Testing a trial state with one node for a Coulomb-plus-linear potential in three dimensions

(a) A particle in three dimensions has H = −∇² + V with V = r/2 − 2/r (ħ²/2m = 1). E₀ < E₁ < … are its levels with angular momentum ℓ = 2. Writing ψ = r²Yf(r), with Y a spherical harmonic, makes f a radial function in 7 dimensions, with ∇²f = f″ + 6f′/r and weight r⁶. The state f = (r − 7/2)φ with φ = e^(−r) has as many nodes as the eigenfunction of E₁, and mean energy C. Prove or refute the claim E₁ ≤ C.
(b) As in (a), with V = r/2 − 4/r and f = (r − 3)φ.
(c) As in (a), with V = r/2 − 6/r, f = (r − 8/3)φ and φ = e^(−3r/2).

Bounds are rounded outwards (lower ones down, upper ones up), and C is rounded towards E₁. Gaps and percentages come from the rounded numbers as printed.

(a) The variational principle covers the trial state only if it is orthogonal to the exact lowest state. Here f′/φ = 9/2 − r. Averaging over the normalized φ², ⟨rⁿ⁺¹⟩/⟨rⁿ⟩ = (n + 7)/2, so ⟨1/r⟩ = 1/3, ⟨r⟩ = 7/2, ⟨r²⟩ = 14 and ⟨r³⟩ = 63. Then
  norm = ⟨r² − 7r + 49/4⟩ = 14 − 49/2 + 49/4 = 7/4
  kinetic = ⟨r² − 9r + 81/4⟩ = 14 − 63/2 + 81/4 = 11/4
  potential = ⟨r³/2 − 7r²/2 + 33r/8 + 14 − 49/(2r)⟩ = 63/2 − 49 + 231/16 + 14 − 49/6 = 133/48
so C = (11/4 + 133/48)/(7/4) = 265/84 > 3.154.

The Coulomb potential V₀ = −9/r has levels eₙ = −81/(4(n + 3)²). Since
  r(V − V₀ − 56/15) = r²/2 − 56r/15 + 7 = (1/2)(r − 56/15)² + 7/225 ≥ 0
min–max gives E₁ ≥ −81/64 + 56/15 = 2369/960.

A second Ritz value is always an upper bound. Take φ = r^(3/2) e^(−3r/2) and the orthogonal χ = (r − 10/3)φ. Matrix elements are taken as (g, Hh) = ∫(g′h′ + Vgh). Averaging over the normalized φ², ⟨rⁿ⁺¹⟩/⟨rⁿ⟩ = (n + 10)/3, so ⟨1/r²⟩ = 1/8, ⟨1/r⟩ = 1/3, ⟨r⟩ = 10/3, ⟨r²⟩ = 110/9 and ⟨r³⟩ = 440/9. Then
  (φ, Hφ) = ⟨r/2 + 9/4 − 13/(2r) + 9/(4r²)⟩ = 5/3 + 9/4 − 13/6 + 9/32 = 65/32
  (φ, Hχ) = ⟨r²/2 + 7r/12 − 31/2 + 305/(12r) − 15/(2r²)⟩ = 55/9 + 35/18 − 31/2 + 305/36 − 15/16 = 13/144
  (χ, Hχ) = ⟨r³/2 − 13r²/12 − 341r/18 + 1015/12 − 875/(9r) + 25/r²⟩ = 220/9 − 715/54 − 1705/27 + 1015/12 − 875/27 + 25/8 = 725/216
  ‖χ‖² = ⟨r² − 20r/3 + 100/9⟩ = 110/9 − 200/9 + 100/9 = 10/9
The Ritz values solve (E − 65/32)(E − 145/48) = 169/23040, so E₀ ≤ 485/192 − √((95/192)² + 169/23040) < 2.024 and E₁ ≤ 485/192 + √((95/192)² + 169/23040) < 3.029. That is less than C, so the claim is true here.

So 2.467 ≤ E₁ ≤ 3.029, a gap of 57% of the spacing E₁ − E₀ (0.978). Numerically (uncertified) E₁ ≈ 2.9966. On the same scale the lower bound misses it by 54%, and the upper by 3.3%.

(b) Here f′/φ = 4 − r. Averaging over the normalized φ², ⟨rⁿ⁺¹⟩/⟨rⁿ⟩ = (n + 7)/2, so ⟨1/r⟩ = 1/3, ⟨r⟩ = 7/2, ⟨r²⟩ = 14 and ⟨r³⟩ = 63. Then
  norm = ⟨r² − 6r + 9⟩ = 14 − 21 + 9 = 2
  kinetic = ⟨r² − 8r + 16⟩ = 14 − 28 + 16 = 2
  potential = ⟨r³/2 − 3r² + r/2 + 24 − 36/r⟩ = 63/2 − 42 + 7/4 + 24 − 12 = 13/4
so C = (2 + 13/4)/2 = 21/8 = 2.625.

The Coulomb potential V₀ = −9/r has levels eₙ = −81/(4(n + 3)²). Since
  r(V − V₀ − 60/19) = r²/2 − 60r/19 + 5 = (1/2)(r − 60/19)² + 5/361 ≥ 0
min–max gives E₁ ≥ −81/64 + 60/19 = 2301/1216.

Take φ = r e^(−3r/2) and the orthogonal χ = (r − 3)φ. Averaging over the normalized φ², ⟨rⁿ⁺¹⟩/⟨rⁿ⟩ = (n + 9)/3, so ⟨1/r²⟩ = 9/56, ⟨1/r⟩ = 3/8, ⟨r⟩ = 3, ⟨r²⟩ = 10 and ⟨r³⟩ = 110/3. Then
  (φ, Hφ) = ⟨r/2 + 9/4 − 7/r + 1/r²⟩ = 3/2 + 9/4 − 21/8 + 9/56 = 9/7
  (φ, Hχ) = ⟨r²/2 + 3r/4 − 61/4 + 23/r − 3/r²⟩ = 5 + 9/4 − 61/4 + 69/8 − 27/56 = 1/7
  (χ, Hχ) = ⟨r³/2 − 3r²/4 − 19r + 301/4 − 75/r + 9/r²⟩ = 55/3 − 15/2 − 57 + 301/4 − 225/8 + 81/56 = 101/42
  ‖χ‖² = ⟨r² − 6r + 9⟩ = 10 − 18 + 9 = 1
The Ritz values solve (E − 9/7)(E − 101/42) = 1/49, so E₀ ≤ 155/84 − √((47/84)² + 1/49) < 1.268 and E₁ ≤ 155/84 + √((47/84)² + 1/49) < 2.423. That is less than C, so the claim is true here.

So 1.892 ≤ E₁ ≤ 2.423, a gap of 47% of the spacing E₁ − E₀ (1.13). Numerically (uncertified) E₁ ≈ 2.3922. On the same scale the lower bound misses it by 44%, and the upper by 2.7%.

(c) Here f′/φ = 5 − 3r/2. Averaging over the normalized φ², ⟨rⁿ⁺¹⟩/⟨rⁿ⟩ = (n + 7)/3, so ⟨1/r⟩ = 1/2, ⟨r⟩ = 7/3, ⟨r²⟩ = 56/9 and ⟨r³⟩ = 56/3. Then
  norm = ⟨r² − 16r/3 + 64/9⟩ = 56/9 − 112/9 + 64/9 = 8/9
  kinetic = ⟨9r²/4 − 15r + 25⟩ = 14 − 35 + 25 = 4
  potential = ⟨r³/2 − 8r²/3 − 22r/9 + 32 − 128/(3r)⟩ = 28/3 − 448/27 − 154/27 + 32 − 64/3 = −62/27
so C = (4 − 62/27)/(8/9) = 23/12 > 1.916.

Let ξ = P exp(−∫W dr) have one node. States that vanish at ξ's node form a subspace of codimension one, on which Barta's argument works on each side, so E₁ ≥ inf U with U = Hξ/ξ = V + div W − W² + (2WP′ − ∇²P)/P and div W = W′ + 6W/r. W is chosen to cancel the pole, and primes mean d/dr. Take P = r − 2 and W = 3/2. Then
  2WP′ − ∇²P = 3 − 6/r = (3/r)(r − 2)
  V + div W − W² = r/2 − 9/4 + 3/r
  U = r/2 − 9/4 + 6/r
  r(U − 6/5) = r²/2 − 69r/20 + 6 = (1/2)(r − 69/20)² + 39/800 ≥ 0
so E₁ ≥ 6/5 = 1.2.

Take φ = √r·e^(−3r/2) and the orthogonal χ = (r − 8/3)φ. Averaging over the normalized φ², ⟨rⁿ⁺¹⟩/⟨rⁿ⟩ = (n + 8)/3, so ⟨1/r²⟩ = 3/14, ⟨1/r⟩ = 3/7, ⟨r⟩ = 8/3, ⟨r²⟩ = 8 and ⟨r³⟩ = 80/3. Then
  (φ, Hφ) = ⟨r/2 + 9/4 − 15/(2r) + 1/(4r²)⟩ = 4/3 + 9/4 − 45/14 + 3/56 = 71/168
  (φ, Hχ) = ⟨r²/2 + 11r/12 − 15 + 83/(4r) − 2/(3r²)⟩ = 4 + 22/9 − 15 + 249/28 − 1/7 = 7/36
  (χ, Hχ) = ⟨r³/2 − 5r²/12 − 341r/18 + 265/4 − 172/(3r) + 16/(9r²)⟩ = 40/3 − 10/3 − 1364/27 + 265/4 − 172/7 + 8/21 = 1165/756
  ‖χ‖² = ⟨r² − 16r/3 + 64/9⟩ = 8 − 128/9 + 64/9 = 8/9
The Ritz values solve (E − 71/168)(E − 1165/672) = 49/1152, so E₀ ≤ 69/64 − √((881/1344)² + 49/1152) < 0.391 and E₁ ≤ 69/64 + √((881/1344)² + 49/1152) < 1.766. That is less than C, so the claim is true here.

So 1.200 ≤ E₁ ≤ 1.766, a gap of 42% of the spacing E₁ − E₀ (1.34). Numerically (uncertified) E₁ ≈ 1.7263. On the same scale the lower bound misses it by 39%, and the upper by 3.0%.